Lowest level of a polyomino of 14 squares with attractive walls

· A B C D
· E F G ·
H I J K ·
L M N · ·

In the union of these 14 unit squares, a particle has the energy ∫|∇ψ|² + ∮αψ², so that ∂ψ/∂n + αψ = 0 on the boundary. Here α = −0.5 on every wall. Bound the lowest eigenvalue λ, in the continuum. Also bound s = ∫ψ² over the walls with α = −0.5, for the normalized ground state.

Bounds are rounded outwards (lower ones down, upper ones up). Gaps and the bounds on s come from the printed numbers.

A constant ψ gives λ ≤ (−0.5×18)/14 = −9/14. Along a straight run of squares, the energy per unit probability is at least the lowest level of an interval with the same length and end coefficients.

direction | runs | length | α at the ends | level ≥
along x | ABCD, HIJK | 4 | −0.5, −0.5 | −0.360
along x | EFG, LMN | 3 | −0.5, −0.5 | −0.436
along y | AEIM, BFJN | 4 | −0.5, −0.5 | −0.360
along y | CGK | 3 | −0.5, −0.5 | −0.436
along y | D | 1 | −0.5, −0.5 | −1.090
along y | HL | 2 | −0.5, −0.5 | −0.596

No square's two runs are cheaper than D's, so slicing gives λ ≥ −1.45.

From above, try a piecewise bilinear ψ with these corner values:

 ·  4  3  5 11 18
 ·  2  2  3  8 19
 2  1  1  2  4  ·
 2  1  1  2  4  ·
 2  2  2  2  ·  ·

Summed over A to N, ∫|∇ψ|² = (16 + 28 + 220 + 508 + 6 + 12 + 120 + 6 + 0 + 6 + 24 + 4 + 6 + 4)/6 = 160 and ∫ψ² = (280 + 394 + 1750 + 7306 + 84 + 150 + 708 + 84 + 36 + 84 + 336 + 112 + 84 + 112)/36 = 320. The integral of ψ² is 2836/3 where α = −0.5. So λ ≤ −469/480 ≤ −0.9770.

Hersch's method gives each shared edge its own number p, and adds p∫ψ² over that edge to the energy on one side and −p∫ψ² on the other, which changes nothing in total. Each square then separates into intervals with these Robin coefficients at their ends (α at walls), and λ is at least the lowest square's level. The table gives each interval's two coefficients and its ground state, with rounded constants and coordinates measured within the square, and adds up the exact levels, each rounded down.

square | x ends: ground state | y ends: ground state | level ≥
A | (−0.5, −0.28): cosh(0.922(1−x) − 0.31) | (0.51, −0.5): sinh(0.494y + 2.1) | −0.850 − 0.245 = −1.095
B | (0.28, −0.79): cosh(0.933x + 0.31) | (0.55, −0.5): sinh(0.470y + 1.3) | −0.872 − 0.222 = −1.094
C | (0.79, −0.98): cosh(1.01x + 1.0) | (0.86, −0.5): sinh(0.250y + 0.30) | −1.026 − 0.063 = −1.089
D | (0.98, −0.5): sinh(0.0929x + 0.095) | (−0.5, −0.5): cosh(1.04y − 0.52) | −0.009 − 1.090 = −1.099
E | (−0.5, −0.3): cosh(0.932(1−x) − 0.33) | (0.57, −0.51): sinh(0.476y + 1.2) | −0.870 − 0.227 = −1.097
F | (0.3, −0.7): cosh(0.836x + 0.38) | (0.4, −0.55): cosh(0.624y + 0.76) | −0.700 − 0.389 = −1.089
G | (0.7, −0.5): sinh(0.375x + 0.60) | (0.39, −0.86): cosh(0.972y + 0.43) | −0.141 − 0.945 = −1.086
H | (−0.5, 0.11): cosh(0.713(1−x) + 0.16) | (0.01, −0.5): cosh(0.766y + 0.013) | −0.510 − 0.588 = −1.098
I | (−0.11, −0.29): cosh(0.650x − 0.17) | (0.03, −0.57): cosh(0.820y + 0.037) | −0.423 − 0.674 = −1.097
J | (0.29, −0.73): cosh(0.870x + 0.35) | (0.15, −0.4): cosh(0.581y + 0.26) | −0.758 − 0.338 = −1.096
K | (0.73, −0.5): sinh(0.354x + 0.53) | (−0.5, −0.39): cosh(0.982(1−y) − 0.42) | −0.126 − 0.965 = −1.091
L | (−0.5, 0.14): cosh(0.698(1−x) + 0.20) | (−0.5, −0.01): cosh(0.777(1−y) − 0.013) | −0.487 − 0.604 = −1.091
M | (−0.14, −0.31): cosh(0.690x − 0.21) | (−0.5, −0.03): cosh(0.788(1−y) − 0.038) | −0.476 − 0.621 = −1.097
N | (0.31, −0.5): cosh(0.606x + 0.56) | (−0.5, −0.15): cosh(0.851(1−y) − 0.18) | −0.368 − 0.725 = −1.093

Hence λ ≥ −1.099, set by D. Subdividing tightens this. Each row below uses the optimal p on its grid for the lower bound, and Rayleigh–Ritz with piecewise biquadratic functions for the upper one. Graded parts grow as 1:3:5:… from both ends.

parts per side | numbers p | functions | lower | upper | gap/(−upper) | time
1 | 19 | 75 | −1.096 | −1.066 | 2.8% | 6 ms
2 equal | 94 | 261 | −1.083 | −1.070 | 1.2% | 10 ms
4 graded | 412 | 969 | −1.0754 | −1.0719 | 0.33% | 30 ms
8 graded | 1720 | 3729 | −1.07323 | −1.07233 | 0.084% | 0.1 s
16 graded | 7024 | 14625 | −1.07263 | −1.07239 | 0.022% | 0.7 s

If α = −0.5 is changed to β, the old ground state shows that the new level is at most −1.07239 + (β + 0.5)s.

β | lower | upper | hence
−0.75 | −2.0373 | −2.0366 | s ≤ 3.86
−0.55 | −1.2475 | −1.2470 | s ≤ 3.51
−0.45 | −0.90940 | −0.90906 | s ≥ 3.25
−0.25 | −0.39713 | −0.39706 | s ≥ 2.70

The best biquadratic trial state has s = 3.38, with 36.0% along the right of D, 34.1% along the top of ABCD, 23.6% along the bottom of D, 3.3% along the right of GK and 3.0% along the other six.